Closed-form bounds for [24]annulene in the Hubbard model

The molecule is C₂₄H₂₄, with the SMILES C1=CC=CC=CC=CC=CC=CC=CC=CC=CC=CC=CC=C1. Its 24 carbons, numbered in that order, have one π orbital each, and the 24 bonds are 1–2–…–24 and 1–24. The Hamiltonian is H = −t Σ hᵢⱼ + U Σ nᵢ↑nᵢ↓, where hᵢⱼ = Σσ (c†ᵢσ cⱼσ + h.c.) hops along a bond. Here t = 1 and U = 3, so energies are in units of t.

We bracket E₀, the lowest energy of this finite lattice model with 24 π electrons, from the bond graph and its spectrum. Working figures are rounded, while bounds come from interval arithmetic.

Bounds are rounded outwards (lower ones down, upper ones up), and working figures to the nearest. Gaps and percentages come from the printed bounds, and a percentage after “at least” is rounded down.

The graph is bipartite, with the 12 atoms 1, 3, 5, 7, 9, 11, 13, 15, 17, 19, 21 and 23 on one sublattice and 12 on the other, so by Lieb's theorem the ground state has spin 0. Its adjacency matrix A has two zero eigenvalues, and the others are ±x, where y = x² solves y¹¹ − 24y¹⁰ + 252y⁹ − … − 144 = 0. So x = 2, 1.9319 (twice), 1.7321 (twice), 1.4142 (twice), 1 (twice) and 0.5176 (twice). Dropping the repulsion gives E₀ ≥ −2Σx ≥ −30.384.

Langer and Mattis's bound splits H − 18 by spin, into two copies of Tσ + 0.75Σsᵢ(nᵢσ − ½), where Tσ is one spin's hopping and sᵢ = 2nᵢ,−σ − 1 = ±1 is conserved. With s the diagonal matrix of those signs, each is at least −½tr√(A² + 0.5625 − 0.75(As + sA)). Changing sign on one sublattice reverses only the last term, so by concavity it can be dropped:
E₀ ≥ 18 − tr√(A² + 0.5625) ≈ 18 − 2(2.1360 + 2×2.0724 + 2×1.8875 + 2×1.6008 + 2×1.2500 + 2×0.9113) − 2×0.75 = −18.6600, and the certified bound is E₀ ≥ −18.660.

Counting closed walks avoids the eigenvalues. From tr A² = 48, Jensen's inequality gives E₀ ≥ 18 − 24√(2 + 0.5625) ≥ −20.419. The graph has 24 bonds, 24 two-bond paths and 24 three-bond paths, so tr A⁴ = 2×24 + 4×24 = 144 and tr A⁶ = 2×24 + 12×24 + 6×24 = 480. The Gauss rule with these moments of y = x² has nodes at the roots of y² − 4y + 2, 0.586 and 3.414, with weights 12.000 and 12.000. It can only overestimate √(y + 0.5625), whose fourth derivative is negative, so E₀ ≥ −18.790, which recovers 93% of the 1.759 that Jensen lost.

For upper bounds, let the two spins fill the negative levels of −A with opposite staggered potentials ±Δ. At Δ = 0.9, with ω = √(x² + Δ²), each eigenvalue ±x contributes −x²/ω to the hopping energy and Δ/ω to the total staggered moment.

x | eigenvalues | ω | x²/ω | Δ/ω
2.0000 | 2 | 2.1932 | 1.8238 | 0.4104
1.9319 | 4 | 2.1313 | 1.7512 | 0.4223
1.7321 | 4 | 1.9520 | 1.5370 | 0.4611
1.4142 | 4 | 1.6763 | 1.1931 | 0.5369
1.0000 | 4 | 1.3454 | 0.7433 | 0.6689
0.5176 | 4 | 1.0382 | 0.2581 | 0.8669
0.0000 | 2 | 0.9000 | 0.0000 | 1.0000

The hopping energy is −25.5784, and the moment per atom is m = 0.61022. Each atom's double occupancy is (1 − mᵢ²)/4, and uneven moments only lower the total, so this spin-density wave's repulsion is at most 18(1 − m²) ≈ 11.2974, and E₀ ≤ −14.280.

A product of singlets puts the two-electron ground state on 1–24, 2–3, 4–5, 6–7, 8–9, 10–11, 12–13, 14–15, 16–17, 18–19, 20–21 and 22–23 (1.5 − √6.25 = −1.0000 each). The other 12 bonds average to zero, so E₀ ≤ −12.000.

With the spin-density wave, −18.660 ≤ E₀ ≤ −14.280, a gap of 31% of that state's binding energy from separate atoms. A matrix-product state of bond dimension 200 reaches −16.570, so at least 52% of that gap is on the upper side. Redoing the closed-form constructions at other U gives:

U | E₀ ≥ | ≤ spin-density wave | ≤ product of singlets | gap to the best of these
0.5 | −27.788 | −27.404 | −21.186 | 1.4%
1 | −25.491 | −24.451 | −18.738 | 4.3%
2 | −21.668 | −18.771 | −14.832 | 15%
4 | −16.263 | −11.256 | −9.941 | 44%
8 | −10.369 | −5.905 | −5.665 | 76%
16 | −5.745 | −2.988 | −2.954 | 92%